Extended Bose–Hubbard model on the rock-salt lattice at filling 1/2

Each site of the infinite rock-salt lattice (simple cubic, with A and B sites alternating) holds any number of bosons, n = b†b. An A site (1/2 of all) has 6 neighbours, and a B site has 6 neighbours.
H = −Σ_⟨ij⟩ K_ij + 2 Σ_⟨ij⟩ n_i n_j + Σ u_i, with K_ij = b_i†b_j + h.c. and u = 4n(n − 1), to which B sites add (3/2)n.
Bound e, the lowest energy per site at mean density ⟨n⟩ = 1/2.

Bounds and percentage ranges are rounded outwards (lower ends down, upper ends up), and the tail's coefficients down. Gaps and other percentages come from the printed numbers.

Anderson's bound writes H as a sum of overlapping cluster Hamiltonians h, each at least its lowest level. Single bonds need no chemical potential here. Each h conserves N = Σ n, so small N can be diagonalized (levels at or near the minimum are rounded down, to certified floors). For the tail of large N, h is bounded by a sum of one-site floors, since ±K_ij ≤ n_i + n_j, and n_i n_j ≥ 0.
A bond, from A to B, has h = −K₁₂ + 2n₁n₂ + (1/6)u₁ + (1/6)u₂. On |0, 2⟩, |1, 1⟩, |2, 0⟩ it is [11/6, −√2, 0; −√2, 9/4, −√2; 0, −√2, 4/3]. For N = 0…3 the lowest levels are 0, −0.8828, −0.132, 2.23. For whole n the floor is (2/3)n² − (5/3)n ≥ 0.6n − 28/15 on A and (2/3)n² − (17/12)n ≥ 0.6n − 41/30 on B, so h ≥ 0.6N − 97/30, which is at least −0.8334 from N = 4 on. So e ≥ 3 × (−0.8828) ≥ −2.649.

For the star of bonds around a B site, let h be u − 2.31n at the centre, plus the mean of u − 2.31n − 6K + 12n n_centre over its 6 neighbours. For N = 0…7 the lowest levels are 0, −3.056, −3.947, −4.264, −4.3209, −4.215, −3.963, −3.486, and none is below −2.760 from there to N = 20. For whole n the floor is 4n² − 10.81n ≥ 2.6n − 10.82 on the centre and (2/3)n² − 2.0517n ≥ 2.6n − 7.9551 on each of 6 tips, so h ≥ 2.6N − 58.5506, which is at least −3.9506 from N = 21 on. The stars add up to H with u replaced by u − 2.31n, so e ≥ 1.155 + 1/2 × (−4.3209) ≥ −1.006.

Trial states bound e from above. The best Gutzwiller product of one-site states that was found has probabilities P(0), P(1), … ≈ 0.373, 0.545, 0.079, 0.003, <0.001, … with |⟨b⟩| = 0.77 on A, and 0.732, 0.248, 0.019, 0.001, <0.001, … with |⟨b⟩| = 0.53 on B. From its unrounded amplitudes, on-site energy 0.653, neighbours' interaction 1.23 and hopping −2.451 give e ≤ −0.568. Products of clusters of 2 sites, holding 1/6 of the bonds, give −0.601. Those of 4 sites, holding 1/3 of the bonds, give −0.636.

In the table, a cluster's bonds first have equal weights within a class, each with its share of its ends. Then each u, n, K_ij and n_i n_j gets its own weight. The chemical potential is optimized for every entry. Sectors up to the listed N are certified one by one, on symmetric states, which hold the lowest level by Perron–Frobenius. An asterisk means that the tail's floor is reached, so a higher N could do better. Gaps from the reweighted bounds to −0.636 are relative to T = 2.48, the size of the hopping energy in the cluster product.
clusters | sites | N ≤ | states in the largest sector | e ≥ (equal) | e ≥ (reweighted) | gap | seconds
bonds | 2 | 24 | 25 | −2.649 | −2.649 | 81% | 0.1
4-rings | 4 | 8 | 55 | −1.613 | −1.613 | 39% | 0.05
two 4-rings on one bond | 6, 6 | 25 | 71708 | −1.372 | −1.272* | 26% | 250
stars | 7, 7 | 21 | 1844 | −1.077 | −1.006 | 15% | 3

Once averaged over the lattice's symmetries, a state has the same ⟨n⟩, ⟨u⟩ and ⟨K⟩ throughout each class, and reweighting exploits that. The optimum of the equally weighted stars has these uncertified averages:
part | averages | its best share of the class's u or K
α: 1 A site of degree 6 | ⟨n⟩ = 0.79, ⟨u⟩ = 0.89 | 0.01
β: 6 B sites of degree 1 | ⟨n⟩ = 0.20, ⟨u⟩ = 0.35 | <0.01
6 bonds α–β | ⟨K⟩ = 0.78 | 0.01
γ: 1 B site of degree 6 | ⟨n⟩ = 0.41, ⟨u⟩ = 0.97 | 1.00
δ: 6 A sites of degree 1 | ⟨n⟩ = 0.60, ⟨u⟩ = 0.41 | 0.99
6 bonds γ–δ | ⟨K⟩ = 0.94 | 0.99
After reweighting, and leaving out any cluster whose bonds get almost no weight, ⟨u⟩ = 0.41 on A sites, ⟨u⟩ = 0.94 on B sites and ⟨K⟩ = 0.93 on bonds. Leaving the weights of n, of u or of the bonds unoptimized gives −1.031, −1.046 or −1.043. With all weights free, also making equivalent sites agree on every P(n) up to n = 4 adds nothing visible. Thus −1.006 ≤ e ≤ −0.636, and the Gutzwiller bound is too high by 2.7% to 18% of T.

With the hopping scaled by s, using reweighted stars:
s | e ≥ | Gutzwiller e ≤ | its largest |⟨b⟩|
1/4 | −0.018 | 0.001 | 0
1/2 | −0.087 | 0.001 | 0
3/4 | −0.361 | −0.077 | 0.67
5/4 | −1.712 | −1.226 | 0.75
3/2 | −2.436 | −1.925 | 0.74
2 | −3.903 | −3.364 | 0.73
As e is concave in s, the true hopping energy at s = 1 is at least (−3.903 + 0.636)/1 = −3.267 and at most (−0.636 + 0.361)/0.25 = −1.1.